Temple and Schur bounds for Cu₂Cr₂ as an open chain of 4

Sites 1, 3 are Cu²⁺ (s = 1/2); sites 2, 4 are Cr³⁺ (s = 3/2). H = Σ J Sᵢ·Sⱼ over 3 bonds (model values, cm⁻¹):
J = 12 on 3–4
J = 10 on 1–2, 2–3
Bound E(S), the lowest energy of total spin S, and find the ground state's spin.

Bounds are rounded outwards (lower ones down, upper ones up), and the squared elements w and the terms of Schur's sum are rounded up. Errors and differences come from the printed numbers.

With S(…) summing spins, H is H₀ = 10 S₁·S₂ + 10 S(1,2,4)·S₃ plus V = −10 S₁·S₃ + 2 S₃·S₄. If S(1,2) and S(1,2,4) have spins a and b, H₀ has Kambe's levels ε = 5 a(a+1) − 5 b(b+1) + 5 S(S+1) − 26.25. Piece by piece,
  −10 S₁·S₃ ≥ −10×(1/2)×(1/2) = −2.5
  2 S₃·S₄ ≥ −2×(1/2)×(3/2 + 1) = −2.5
So V ≥ −2.5 − 2.5 = −5.

By Weyl, a sector's nth level is at least its nth ε − 5; ρ is this bound for n = 2. Its first Kambe state has ⟨H⟩ = η ≥ E, where each bond of V adds J × projection factors × the dot product of the groups it joins. V's squared elements w to other states follow from 6j symbols, and only nonzero ones are listed. Temple gives E ≥ η − Σw/(ρ − η) if η < ρ. The Schur complement gives E ≥ L if L < ρ and Σ w/(ε − 5 − L) ≤ η − L.

S = 2, 4 multiplets: (a, b) = (1, 5/2) at ε = −30, (2, 5/2) at −10, (1, 3/2) at −5, (2, 3/2) at 15.
  η = −30 − 10×(−1/10)×(−7/4) + 2×(3/5)×(−7/4) = −33.85, and ρ = −15.
  To (2, 5/2) at −10: w = 10²×63/1600 = 3.9375
  To (1, 3/2) at −5: w = (−10 + 4×2)²×9/400 = 0.09
  To (2, 3/2) at 15: w = 10²×3/400 = 0.75
  Temple: E ≥ −33.85 − 4.7775/18.85 ≥ −34.104.
  Schur: L = −34.078 works, as 3.9375/19.078 + 0.09/24.078 + 0.75/44.078 ≤ 0.2064 + 0.0038 + 0.0171 = 0.2273 ≤ 0.228.

S = 1, 4 multiplets: (a, b) = (1, 3/2) at ε = −25, (1, 1/2) at −10, (2, 3/2) at −5, (2, 1/2) at 10.
  η = −25 − 10×(−1/15)×(−5/4) + 2×(11/15)×(−5/4) = −83/3, between −27.66667 and −27.66666, and ρ = −15.
  To (1, 1/2) at −10: w = (−10 + 4×2)²×5/144 < 0.13889
  To (2, 3/2) at −5: w = 10²×1/12 < 8.3334
  To (2, 1/2) at 10: w = 10²×1/48 < 2.0834
  Temple: E ≥ −27.66667 − 10.55569/12.66666 ≥ −28.501.
  Schur: L = −28.198 works, as 0.13889/13.198 + 8.3334/18.198 + 2.0834/33.198 ≤ 0.01053 + 0.45793 + 0.06276 = 0.53122 ≤ 0.53133.

Diagonalization certifies −34.01096 ≤ E(2) ≤ −34.01095. Errors from that upper end, relative to η − E ≈ −33.85 + 34.01095 = 0.16095, with Schur and Ritz keeping the lowest Kambe states exactly:
  Weyl: ≥ −35 (615%)
  Temple: ≥ −34.104 (58%)
  1 state: ≥ −34.078 (42%), ≤ −33.85 (100%)
  2 states: ≥ −34.01149 (0.34%), ≤ −34.0046 (3.9%)
  3 states: ≥ −34.01151 (0.35%), ≤ −34.0046 (3.9%)
Schur's bound holds at every size, but need not rise with it.
Second-order perturbation theory, −33.85 − 3.9375/20 − 0.09/25 − 0.75/45 ≈ −34.067, is too low by 35% of η − E.

For other spins Weyl gives E(0) ≥ −25 from (1, 1/2), E(3) ≥ −20 from (2, 7/2), E(4) ≥ 20 from (2, 7/2). So S = 2 is lowest, by between −28.198 + 34.01095 = 5.81295 and −27.66666 + 34.01096 = 6.3443 cm⁻¹.